The hyperfine ground state of an organic triplet with 15 nuclei

A spin 1, S₁, has H = Σ A S₁·I (model values, MHz) with 4 × ¹⁴N (I = 1, A = 15), 1 × ¹H (I = 1/2, A = 12), 1 × ¹⁴N (I = 1, A = −2), 2 × ¹³C (I = 1/2, A = −4), 2 × ¹H (I = 1/2, A = −8), 1 × ¹H (I = 1/2, A = −10), 2 × ¹H (I = 1/2, A = −20) and 2 × ¹⁴N (I = 1, A = −24). Bound the lowest energy E₀.

Bounds are rounded outwards (lower ones down, upper ones up), term by term in the sums for δ. Errors come from the printed bounds.

E₀ is at least the sum of the minima of H's parts, and for spins a ≤ b a dot product lies between −a(b+1) and ab. Nucleus by nucleus, E₀ ≥ −4×15×1×(1 + 1) − 12×(1/2)×(1 + 1) − 2×1×1 − 2×4×1×(1/2) − 2×8×1×(1/2) − 10×1×(1/2) − 2×20×1×(1/2) − 2×24×1×1 = −219.

Call the groups' total spins S₂ to S₉. A star of bonds has no sign problem, so by Perron–Frobenius the ground state has each at its largest size, K = 4×1 = 4 for S₂, 1/2 for S₃, 1 for S₄, 2×1/2 = 1 for S₅, 2×1/2 = 1 for S₆, 1/2 for S₇, 2×1/2 = 1 for S₈ and 2×1 = 2 for S₉. Lieb–Mattis gives its total spin, S = |4 + 1/2 − 1 − 1 − 1 − 1/2 − 1 − 2 − 1| = 3. The collinear state gives E₀ ≤ −1×(15×4 + 12×1/2 + 2×1 + 4×1 + 8×1 + 10×1/2 + 20×1 + 24×2) = −153, and group by group E₀ ≥ −15×1×(4 + 1) − 12×(1/2)×(1 + 1) − 2×1×1 − 4×1×1 − 8×1×1 − 10×1×(1/2) − 20×1×1 − 24×1×2 = −174.

Slice the couplings into nested layers, each with one coupling to a sum of spins S(…):
  3 S₁·S₂ ≥ −3×1×(4 + 1) = −15
  12 S₁·S(2,3) ≥ −12×1×(9/2 + 1) = −66
  −2 S₁·S₄ ≥ −2×1×1 = −2
  −4 S₁·S₅ ≥ −4×1×1 = −4
  −8 S₁·S₆ ≥ −8×1×1 = −8
  −10 S₁·S₇ ≥ −10×1×(1/2) = −5
  −20 S₁·S₈ ≥ −20×1×1 = −20
  −24 S₁·S₉ ≥ −24×1×2 = −48
So E₀ ≥ −168.

The negative couplings give at least −87, and the positive ones can be treated better. Split S₁ into 2 spins 1/2, and minimize each alone. For spin 1/2 and A > 0 the ground state has every group up and the central spin down, mixed with single flip-flops. Its energy is −ΣAK/2 − δ, where the secular equation reads δ = Σ A²K/(2ΣAK + 2δ − A). Here 2ΣAK = 132 and A²K = 15²×4 = 900, 12²×1/2 = 72. The right side falls with δ, so upper and lower bounds alternate, starting from half the largest A:
  δ ≤ 7.5 gives δ ≥ 900/132 + 72/135 ≥ 6.818 + 0.533 = 7.351
  δ ≥ 7.351 gives δ ≤ 900/131.702 + 72/134.702 ≤ 6.834 + 0.535 = 7.369
So E₀ ≥ −87 − 2×(132/4 + 7.369) = −167.738.

From above, couple spins of sizes a and b to c (a ⊗ b → c), step by step. In a coupled state Sᵢ acts as gᵢS(X) (projection theorem), with g = 1 at first. Joining X to Y adds the energy G times the product S(X)·S(Y), where G = Σ A gᵢgⱼ over the bonds between them:
  Align S(1,5…9) to 13/2: g = 1/13 for spin 1/2, 2/13 for spin 1 and 4/13 for spin 2, inner bonds −4×1 − 8×1 − 10×0.5 − 20×1 − 24×2 = −85.
  Align S(2,3) to 9/2: g = 1/9 for spin 1/2 and 8/9 for spin 4.
  S(1,5…9) with S(2,3), 13/2 ⊗ 9/2 → 2: product (6 − 48.75 − 24.75)/2 = −33.75, G = 15×(2/13)×(8/9) + 12×(1/9)×(2/13) = 88/39, energy −990/13; g scales by (48.75 − 33.75)/6 = 5/2 and −3/2.
  S(1,2,3,5…9) with S₄, 2 ⊗ 1 → 3: product (12 − 6 − 2)/2 = 2, G = −2×(5/13) = −10/13, energy −20/13.
So E₀ ≤ −85 − 990/13 − 20/13 = −2115/13, with S = 3.

Diagonalizing 3535 states certifies −164.91 ≤ E₀ ≤ −164.90 MHz. Measured from the upper end, and relative to the 11.9 that it gains below the collinear state, the errors are 455% for nuclei, 76% for groups, 26% for layers, 24% for δ and 19% for the coupled state. At total Sᶻ = 3, ⟨Sᶻ⟩ ≈ 0.703 for S₁, −2.805 for S₂, −0.354 for S₃, 0.967 for S₄, 0.919 for S₅, 0.851 for S₆, 0.415 for S₇, 0.775 for S₈ and 1.529 for S₉.